A sum of squares for the transverse-field Ising model on a triangle with three tails

Each site has a spin ½ with Pauli matrices X, Y, Z, and a string is a product of these. Enclose the lowest eigenvalue E₀ of
  (a) H = −2Z₁Z₂ − 2Z₁Z₃ + 3Z₁Z₄ − 2Z₂Z₃ + 3Z₂Z₅ + 3Z₃Z₆ − X₁ − X₂ − X₃ − X₄ − X₅ − X₆
  (b) H = 2Z₁Z₂ + 2Z₁Z₃ + 2Z₁Z₄ + 2Z₂Z₃ + 2Z₂Z₅ + 2Z₃Z₆ − X₁ − X₂ − X₃ − X₄ − X₅ − X₆

Bounds are rounded outwards (lower ones down, upper ones up). Unless stated otherwise, percentages come from the rounded numbers as printed.

(a) Giving each term its own lowest eigenvalue, E₀ ≥ −21. The aim is to write the energy as a constant plus squares A†A, whose means cannot be negative. H is unchanged by the site permutations (1 2 3)(4 5 6) and (1 2)(4 5). Average the ground state over the group that these generate, and write ≃ between operators that then have equal means. Then H ≃ −6Z₁Z₂ + 9Z₁Z₄ − 3X₁ − 3X₄. In A†A, two strings with real coefficients leave a cross term only if they commute, and a relative factor i reverses that. Take
  A₁ = 4 − 4Z₂Z₃ − 2X₂ + iZ₂Y₃ + iY₂Z₅
    A₁†A₁ = 38 − 32Z₂Z₃ − 16X₂ − 8X₃ − 8X₂Z₃Z₅ − 4Y₂Y₃ + 4Z₂Z₅ ≃ 38 − 32Z₁Z₂ − 24X₁ − 8X₁Z₂Z₄ − 4Y₁Y₂ + 4Z₁Z₄
  A₂ = 8 + 8Z₂Z₅ − 3X₅ + iZ₁Y₂ + 4iZ₁Y₃ − 4iZ₂Y₃
    A₂†A₂ = 170 + 128Z₂Z₅ − 48X₅ + 16Z₁X₂Z₅ + 8Y₂Y₃ − 32Z₁Z₂ ≃ 170 + 128Z₁Z₄ − 48X₄ + 16X₁Z₂Z₄ + 8Y₁Y₂ − 32Z₁Z₂
Let W = 2A₁†A₁ + A₂†A₂, and compare it with the energy term by term:
operator | coefficient in W | in 16H
Z₁Z₂ | 2·(−32) − 32 = −96 | −96
Z₁Z₄ | 2·4 + 128 = 136 | 144
X₁ | 2·(−24) = −48 | −48
X₄ | −48 | −48
X₁Z₂Z₄ | 2·(−8) + 16 = 0 | 0
Y₁Y₂ | 2·(−4) + 8 = 0 | 0
1 | 2·38 + 170 = 246 | 0
So 16H ≃ W − 246 + 8Z₁Z₄. As ⟨W⟩ ≥ 0 and no string's mean exceeds 1 in size, E₀ ≥ (−246 − 8)/16 = −127/8 = −15.875.

For an upper bound, take these blocks side by side (unnormalized, with Z = 1 on ↑):
  5|↓↑⟩ + |↓↓⟩ on sites 1 and 4, with ⟨X₁⟩ = 0, ⟨Z₁⟩ = −1, ⟨X₄⟩ = 5/13, ⟨Z₁Z₄⟩ = −12/13
  5|↓↑⟩ + |↓↓⟩ on sites 2 and 5, with ⟨X₂⟩ = 0, ⟨Z₂⟩ = −1, ⟨X₅⟩ = 5/13, ⟨Z₂Z₅⟩ = −12/13
  5|↓↑⟩ + |↓↓⟩ on sites 3 and 6, with ⟨X₃⟩ = 0, ⟨Z₃⟩ = −1, ⟨X₆⟩ = 5/13, ⟨Z₃Z₆⟩ = −12/13
A term's mean is the product of its parts' means in the blocks. This gives ⟨H⟩ = −2·(−1)·(−1) − 2·(−1)·(−1) + 3·(−12/13) − 2·(−1)·(−1) + 3·(−12/13) + 3·(−12/13) − 5/13 − 5/13 − 5/13 = −201/13 ≤ −15.4615.

Hence −15.875 ≤ E₀ ≤ −15.4615, a gap of 2.7% of the trial energy's depth below the spectrum's mean (at 0). Numerically (uncertified) E₀ ≈ −15.7158, so the upper bound has 61% of the slack. Of the unrounded lower bound's slack in the ground state, in shares rounded to add up, the squares in turn hold 35%, 45%, and the leftover terms 20%.

(b) Term by term, E₀ ≥ −18. Average as before. Then H ≃ 6Z₁Z₂ + 6Z₁Z₄ − 3X₁ − 3X₄. Take
  A₁ = 7 + 5Z₁Z₂ + 6Z₁Z₃ + 3Z₂Z₃ − 6X₁ + 3iY₁Z₂ + 5iZ₁Y₄
    A₁†A₁ = 189 + 142Z₁Z₂ + 114Z₁Z₃ + 102Z₂Z₃ − 54X₁ − 60Y₁Y₄ ≃ 189 + 358Z₁Z₂ − 54X₁ − 60Y₁Y₄
  A₂ = 6Z₃ + 6Z₆ − 2iY₃ − 3iY₆
    A₂†A₂ = 85 + 72Z₃Z₆ − 24X₃ − 36X₆ + 12Y₃Y₆ ≃ 85 + 72Z₁Z₄ − 24X₁ − 36X₄ + 12Y₁Y₄
Let W = A₁†A₁ + 5A₂†A₂:
operator | in W | in 60H
Z₁Z₂ | 358 | 360
Z₁Z₄ | 5·72 = 360 | 360
X₁ | −54 + 5·(−24) = −174 | −180
X₄ | 5·(−36) = −180 | −180
Y₁Y₄ | −60 + 5·12 = 0 | 0
1 | 189 + 5·85 = 614 | 0
So 60H ≃ W − 614 + 2Z₁Z₂ − 6X₁. Thus E₀ ≥ (−614 − 2 − 6)/60 = −311/30 ≥ −10.3667.

For an upper bound, take these blocks side by side:
  |↑↑⟩ + 7|↑↓⟩ + |↓↓⟩ on sites 1 and 2, with ⟨X₁⟩ = ⟨X₂⟩ = 14/51, ⟨Z₁⟩ = 49/51, ⟨Z₂⟩ = −49/51, ⟨Z₁Z₂⟩ = −47/51
  2|↑↑⟩ + 5|↑↓⟩ + 5|↓↑⟩ + 2|↓↓⟩ on sites 3 and 6, with ⟨X₃⟩ = ⟨X₆⟩ = 20/29, ⟨Z₃⟩ = 0, ⟨Z₃Z₆⟩ = −21/29
  |↑⟩ + 4|↓⟩ on site 4, with ⟨X₄⟩ = 8/17, ⟨Z₄⟩ = −15/17
  4|↑⟩ + |↓⟩ on site 5, with ⟨X₅⟩ = 8/17, ⟨Z₅⟩ = 15/17
This gives ⟨H⟩ = 2·(−47/51) + 2·(49/51)·(−15/17) + 2·(−49/51)·(15/17) + 2·(−21/29) − 14/51 − 14/51 − 20/29 − 8/17 − 8/17 − 20/29 ≤ −9.5519.

Hence −10.3667 ≤ E₀ ≤ −9.5519, a gap of 8.5% of the trial energy's depth below the spectrum's mean (at 0). Numerically E₀ ≈ −10.0223, so the upper bound has 58% of the slack. The squares hold 67%, 14%, and the leftover terms 19%.